A particle in a floor plan of 14 rectangles

· · · A · · ·
· B C D E · ·
F G H I J K L
· · · M N · ·

The columns are 1, 3, 1, 1, 2, 4 and 1 wide, and the rows, from the top, 2, 2, 2 and 2 high. Bound the lowest eigenvalue λ of the continuum −∇² in the lettered region, with ψ = 0 on its walls. Then bound the probabilities of some well-occupied rectangles.

Bounds, including those on probabilities, are rounded outwards (lower ones down, upper ones up). Gaps and the probabilities' ranges come from the printed bounds.

Enlarging the region lowers λ, so the enclosing 13×8 box gives λ ≥ π²(1/169 + 1/64) ≥ 0.2126. Rounding it into a disc of the same area 48 also lowers it (Faber–Krahn), so λ ≥ 2.4048²π/48 ≥ 0.3785. Along a wall-to-wall chord of length ℓ, the kinetic energy is at least π²/ℓ² per unit probability. Summed over the axis-parallel chords through a point, 1/ℓ² is 1/169 + 1/64 = 233/10816 in I; 1/169 + 1/36 = 205/6084 in J; 1/64 + 1/49 = 113/3136 in D; 1/49 + 1/36 = 85/1764 in E; 1/169 + 1/16 = 185/2704 in G and H; 1/49 + 1/16 = 65/784 in B and C; and no less in A, F, K, L, M and N. So λ ≥ 233π²/10816 ≥ 0.2126.

The inscribed 7×4 rectangle BCDEGHIJ gives λ ≤ 65π²/784 ≤ 0.8183. A better trial state mixes the normalized ground states of three rectangles, each extended by zero: u₁ on BCDEGHIJ (7×4, level 0.8183), u₂ on DEIJMN (3×6, level 1.371) and u₃ on FGHIJKL (13×2, level 2.526). Where they overlap, (∫uᵢuⱼ, ∫∇uᵢ·∇uⱼ) is (0.403, 0.192) for u₁u₂; (0.463, 0.314) for u₁u₃; (0.432, 0.144) for u₂u₃. These are rounded to the safe side, and ψ = 10u₁ + 2u₂ + u₃ has ∫ψ² ≥ 132.108 and ∫|∇ψ|² ≤ 104.376, so λ ≤ 0.7901.

Hersch's method gives each shared edge its own number p, and adds p∫ψ² over that edge to the energy on one side and −p∫ψ² on the other, which changes nothing in total. Each rectangle then separates into intervals with these Robin coefficients at their ends (∞ at walls), and λ is at least the lowest rectangle's level. The table gives each interval's two coefficients and its ground state, with rounded constants and coordinates measured within the rectangle, and adds up the exact levels, each rounded down.

rectangle | x ends: ground state | y ends: ground state | level ≥
A | (∞, ∞): sin(πx) | (−3.03, ∞): sinh(3.03(2−y)) | 9.869 − 9.181 = 0.688
B | (∞, −0.23): sin(0.312x) | (−0.05, ∞): sin(0.752(2−y)) | 0.097 + 0.565 = 0.662
C | (0.23, −0.08): cos(0.354x − 0.58) | (−0.07, ∞): sin(0.738(2−y)) | 0.125 + 0.544 = 0.669
D | (0.08, 0.23): cos(0.545x − 0.15) | (−0.1, 3.03): sin(0.605(2−y) + 0.20) | 0.297 + 0.365 = 0.662
E | (−0.23, ∞): sin(0.603(2−x)) | (−0.28, ∞): sin(0.550(2−y)) | 0.363 + 0.302 = 0.665
F | (∞, −1.54): sinh(1.34x) | (∞, ∞): sin(πy/2) | −1.806 + 2.467 = 0.661
G | (1.54, −0.28): sinh(0.0705x + 0.046) | (∞, 0.05): sin(0.816y) | −0.005 + 0.665 = 0.660
H | (0.28, −0.23): sinh(0.119x + 0.45) | (∞, 0.07): sin(0.828y) | −0.015 + 0.684 = 0.669
I | (0.23, 0.07): cos(0.536x − 0.41) | (1.09, 0.1): sin(0.611y + 0.51) | 0.286 + 0.373 = 0.659
J | (−0.07, 1.34): sin(0.531(2−x) + 0.38) | (0.64, 0.28): cos(0.616y − 0.80) | 0.282 + 0.379 = 0.661
K | (−1.34, 1.54): sinh(1.34(4−x) + 1.3) | (∞, ∞): sin(πy/2) | −1.796 + 2.467 = 0.671
L | (−1.54, ∞): sinh(1.34(1−x)) | (∞, ∞): sin(πy/2) | −1.806 + 2.467 = 0.661
M | (∞, −0.32): sin(1.34x) | (∞, −1.09): sinh(1.06y) | 1.783 − 1.122 = 0.661
N | (0.32, ∞): sin(0.948(2−x)) | (∞, −0.64): sinh(0.471y) | 0.898 − 0.223 = 0.675

Hence λ ≥ 0.659, set by I. Subdividing tightens this. Each row below uses the optimal p on its grid for the lower bound, and Rayleigh–Ritz with piecewise biquadratic functions for the upper one. Graded parts grow as 1:3:5:… from both ends.

parts per side | numbers p | functions | lower | upper | gap/upper | time
1 | 17 | 35 | 0.664 | 0.721 | 7.9% | 10 ms
2 equal | 90 | 181 | 0.680 | 0.712 | 4.5% | 30 ms
4 equal | 404 | 809 | 0.693 | 0.709 | 2.3% | 50 ms
8 equal | 1704 | 3409 | 0.7002 | 0.7071 | 0.98% | 0.2 s
8 graded | 1704 | 3409 | 0.7032 | 0.7065 | 0.47% | 0.2 s
16 graded | 6992 | 13985 | 0.70540 | 0.70634 | 0.13% | 0.8 s

The certificate's 0.659 closes 86% of the gap between Faber–Krahn's 0.3785 and the upper bound 0.70634.

Add a potential ±v where the ground state has probability P. As a trial state it gives λ(±v) ≤ λ ± vP, so with λ ≤ 0.70634, Hersch's lower bounds on λ(+v) and λ(−v) confine P.

place | v | λ(+v) ≥ | λ(−v) ≥ | proved range of P | best trial state
J | 0.1 | 0.72140 | 0.68576 | 15.0% to 20.6% | 17.7%
I | 0.2 | 0.73438 | 0.67199 | 14.0% to 17.2% | 15.6%
H | 0.2 | 0.72689 | 0.68044 | 10.2% to 13.0% | 11.6%
G | 0.1 | 0.71538 | 0.69249 | 9.0% to 13.9% | 11.4%